The mixture A₅B₃ in a one-dimensional trap, with contact forces

Five bosons A of mass 1 and three bosons B of mass 1 move in ℝ, each with p²/2m + ½mx² (ħ = ω = 1). A pair at distance r has V = 0 for AA, V = −δ(r) for AB and V = −0.5δ(r) for BB. E is the ground-state energy.

Bounds, including those on the pairs' levels, are rounded outwards (lower ones down, upper ones up). The gap and percentages come from the printed numbers.

The total mass is 5 + 3 = 8. Post's identity makes H − 1/2 a sum of pair terms ½wp² + ½kr² + V, with k = mm′/8 and w = (m + m′)²/(8mm′). For gδ(r) the lowest level is η√(wk), where 2Γ(¾ − η/2)/Γ(¼ − η/2) = −γ and γ = g/(w³k)^¼.
pair | number | k | w | √(wk) | γ | η | level ≥
AA | 10 | 1/8 | 1/2 | 0.2500 | 0 | 0.5000 | 0.1250
AB | 15 | 1/8 | 1/2 | 0.2500 | −2.82843 | −3.9695 | −0.9924
BB | 3 | 1/8 | 1/2 | 0.2500 | −1.4142 | −0.8993 | −0.2249
So E ≥ 0.5 + 10 × 0.1250 − 15 × 0.9924 − 3 × 0.2249 = −13.8107.

The internal kinetic energy of A₅ and B₃ can be reshared, since any normalized mix of pᵢ − P/N, pⱼ − P′/N′ and two species' relative momentum is conjugate to r, with P and P′ their total momenta. A share s from N bosons of total mass M gives like pairs w = 4s/M, and n unlike pairs √w = Σ√(s(N − 1)²/Mn) + √((M + M′)²/8MM′n). A gives 0.024 (was 5/8) to AA and 0.976 (was 3/8) to AB; B gives 0.719 (was 5/8) to AB and 0.281 (was 3/8) to BB (20 ms to optimize).
pair | w, rounded down | √(wk) | γ | η | level ≥
AA | 0.024 × 4/5 ≥ 0.019200 | 0.04899 | 0 | 0.5000 | 0.0244
AB | [√(0.976 × 16/75) + √(0.719 × 4/45) + √(8/225)]² ≥ 0.80581 | 0.3174 | −1.9774 | −1.8963 | −0.6019
BB | 0.281 × 4/3 ≥ 0.37466 | 0.2164 | −1.75596 | −1.4698 | −0.3181
Now E ≥ 0.5 + 10 × 0.0244 − 15 × 0.6019 − 3 × 0.3181 = −9.2388.

From above take exp(−½Σar²), with a = 0.28 for AA, 0.68 for AB and 0.56 for BB. A pair has ⟨r²⟩ = (1/2)R and ⟨δ⟩ = 1/√(πR), where R is its resistance in a network of conductances a. Modes within A have stiffness 5 × 0.28 + 3 × 0.68 = 3.44 and within B have stiffness 5 × 0.68 + 3 × 0.56 = 5.08. Energies are rounded up.
pair | R | (1/4)a(1/m + 1/m′) | (1/4)kR | ⟨V⟩ | all such pairs
AA | 2/3.44 ≈ 0.5814 | 0.1400 | 0.0182 | 0 | 1.5820
AB | (4/5)/3.44 + (2/3)/5.08 + 1/10.20 ≈ 0.4618 | 0.3400 | 0.0145 | −0.8302 | −7.1355
BB | 2/5.08 ≈ 0.3937 | 0.2800 | 0.0124 | −0.4495 | −0.4713
With the centre of mass, E ≤ −5.5248.

So −9.2388 ≤ E ≤ −5.5248. The gap 3.7140 is 27% of the trial state's Σ|⟨V⟩| = 13.8, and resharing closed 55% of Post's. Gaussians of the unrounded widths overshoot the reshared levels by totals of 0.0206 for AA, 3.3361 for AB and 0.3567 for BB, leaving 0.0006 for the trial state's extra kinetic energy and rounding.

Changing only AB gives:
V for AB | A's share to AB | Post | reshared | upper
δ(r) | 0.6 | 5.479 | 5.704 | 8.317
−0.5δ(r) | 0.86 | −2.299 | −1.476 | −0.324
−2δ(r) | 0.998 | −58.897 | −36.280 | −22.864